Contact forces on a line: energy bounds for AABB and AAABB with masses 3 : 4

Particles on a continuous line, at zero total momentum, have H = Σpᵢ²/2mᵢ − Σgᵢⱼ δ(xᵢ − xⱼ), with ħ = 1, masses m_A = 3 and m_B = 4, and couplings g_AA = 2, g_AB = 4 and g_BB = −1. Like particles are bosons. Bound the bottom E of the spectrum of AABB and AAABB, and test its stability.

Bounds given as decimals are rounded outwards (lower ones down, upper ones up), and decimal values of ε down. Percentages come from the printed numbers.

Pairs. If the kinetic energy is shared out as Σaᵢⱼpᵢⱼ², with pᵢⱼ conjugate to xᵢ − xⱼ, each attractive pair contributes at least −g²/4a. With μ the reduced mass, the naive a = 1/[2μ(N − 1)], for N particles, drops the pairs' overall motion, and Hall and Post's a = (mᵢ + mⱼ)/(2μΣm) does not. Their optimized version also mixes spectators' momenta into each pᵢⱼ (particles are numbered alphabetically). Percentages are gaps to the best upper bound, relative to its size.
For AABB, the attractive pairs AA and AB get a = (1/9, 7/72) and E ≥ −9 + 4 × (−288/7) = −1215/7 (132%), or a = (1/7, 7/48) and E ≥ −7 + 4 × (−192/7) = −817/7 (56%). With p₁₂ = (p₁ − p₂)/2 and p₁₃ = (p₁ − p₃)/2 − (1/18)p₂ + (1/14)p₄, the shares can be a = (0.097107, 0.19134), rounded down, and E ≥ −93.92 (26%).
For AAABB, the attractive pairs AA and AB get a = (1/12, 7/96) and E ≥ 3 × (−12) + 6 × (−384/7) = −2556/7 (147%), or a = (2/17, 49/408) and E ≥ 3 × (−17/2) + 6 × (−1632/49) = −22083/98 (53%). With p₁₂ = (p₁ − p₂)/2 and p₁₄ = (p₁ − p₄)/2 − (5/62)(p₂ + p₃) + (1/62)p₅, the shares can be a = (0.081726, 0.15626), rounded down, and E ≥ −190.3 (29%).

Orderings. Cut space into the orderings of the particles, and split each contact's g into shares y and y′ for the two orderings that meet there. In one ordering, give the particles numbers u that step up by y from left to right. Completing the squares |∂ᵢΨ + 2mᵢuᵢΨ|², with Σmu shifted to 0, absorbs those shares and leaves the energy ε = −2[Σmu² − (Σmu)²/Σm], so E ≥ min ε. One choice is y = g/2. Another is Barta's, 2mᵢuᵢ = −∂ᵢ ln ψ for ψ = exp(−Σκᵢⱼ|xᵢ − xⱼ|) with κ = μg, and then ε is ψ's local energy. Mirror images are counted together.
For AABB, κ = 3 (AA), 48/7 (AB) and −2 (BB).
ordering | ε for y = g/2 | 2mu from ψ | its ε
AABB | −271/7 | −117/7, −75/7, 110/7, 82/7 | −796/7
ABAB | −976/7 | −117/7, 2, 3, 82/7 | −460/7
ABBA | −151/4 | −117/7, 2, −2, 117/7 | −4612/49
BAAB | −103 | −82/7, −3, 3, 82/7 | −1828/49
Halving is limited by ABAB, where u = (0, 2, 4, 6) and E ≥ −2[208 − 44²/14] = −976/7 (86%). Barta's choice is limited by AABB, and gives E ≥ −796/7 (52%).
For AAABB, κ = 3 (AA), 48/7 (AB) and −2 (BB).
ordering | ε for y = g/2 | 2mu from ψ | its ε
AAABB | −1310/17 | −138/7, −96/7, −54/7, 158/7, 130/7 | −10429/49
AABAB | −3812/17 | −138/7, −96/7, 62/7, 6, 130/7 | −7597/49
AABBA | −1277/17 | −138/7, −96/7, 62/7, 34/7, 138/7 | −8509/49
ABAAB | −3452/17 | −138/7, −34/7, 0, 6, 130/7 | −5725/49
ABABA | −256 | −138/7, −34/7, 0, 34/7, 138/7 | −6637/49
BAAAB | −156 | −130/7, −6, 0, 6, 130/7 | −4813/49
Halving is limited by ABABA, where u = (0, 2, 4, 6, 8) and E ≥ −2[400 − 68²/17] = −256 (73%). Barta's choice is limited by AAABB, and gives E ≥ −10429/49 (44%).

Best shares. Maximizing min ε, with y + y′ ≥ g at each contact, is a convex problem, whose solution is rounded here. The last column compares its multipliers with the orderings' probabilities in the best one-term trial state, each rounded so that they add up to 1. For AABB:
ordering | y | ε | probability
AABB | 1, 3, −0.5 | −76.43 | 0.302 / 0.253
ABAB | 2.36, 1, 1.24 | −76.16 | 0.353 / 0.372
ABBA | 2.76, −0.5, 2.76 | −76.61 | 0.178 / 0.163
BAAB | 1.64, 1, 1.64 | −76.28 | 0.167 / 0.212
So E ≥ −76.61, and with six decimals in y, E ≥ −76.34 (2.1%, 0.07 s).
For AAABB:
ordering | y | ε | probability
AAABB | 1, 1, 3.26, −0.5 | −149.3 | 0.164 / 0.138
AABAB | 1, 2.61, 0.74, 1.33 | −148.8 | 0.200 / 0.195
AABBA | 1, 3.01, −0.5, 2.67 | −148.9 | 0.217 / 0.205
ABAAB | 2.07, 1.39, 1, 1.66 | −149.3 | 0.211 / 0.231
ABABA | 2.34, 0.99, 0.99, 2.34 | −148.8 | 0.118 / 0.121
BAAAB | 1.93, 1, 1, 1.93 | −149.4 | 0.090 / 0.110
So E ≥ −149.4, and with six decimals in y, E ≥ −149.1 (0.95%, 0.04 s).

Upper bounds. The state exp(−Σ c × gap between neighbours) is continuous if each rate c depends only on the two groups that the gap separates, and an ordering then has weight Π1/c, as does its mirror image.
For AABB, ψ has c = 117/7 (A|ABB), 82/7 (B|AAB), 192/7 (AA|BB) and 103/7 (AB|AB), and the weighted mean of its ε gives E ≤ −71.65. Rates (16, 14, 25, 17) give −74.06, and a sum of six such terms gives −74.77 (2.7 s).
For AAABB, ψ has c = 138/7 (A|AABB), 130/7 (B|AAAB), 234/7 (AA|ABB), 172/7 (AB|AAB) and 288/7 (BB|AAA), and the weighted mean of its ε gives E ≤ −144.8. Rates (19, 20, 32, 27, 38) give −146.9, and a sum of six such terms gives −147.7 (3.6 s).

Result. The same method bounds the fragments, whose energies are the break-up thresholds. For AABB, −76.34 ≤ E ≤ −74.77. The thresholds obey E(AAB) ≥ −38.33, E(AB) + E(AB) ≥ −27.43, E(ABB) ≥ −27.15 and E(BB) + E(AA) ≥ −3.00, so AABB is stable by at least 36. For AAABB, −149.1 ≤ E ≤ −147.7. The thresholds obey E(AAAB) ≥ −76.8, E(AABB) ≥ −76.4, E(AAB) + E(AB) ≥ −52.1 and E(ABB) + E(AA) ≥ −30.2, and the rest are no lower than the last, so AAABB is stable by at least 70.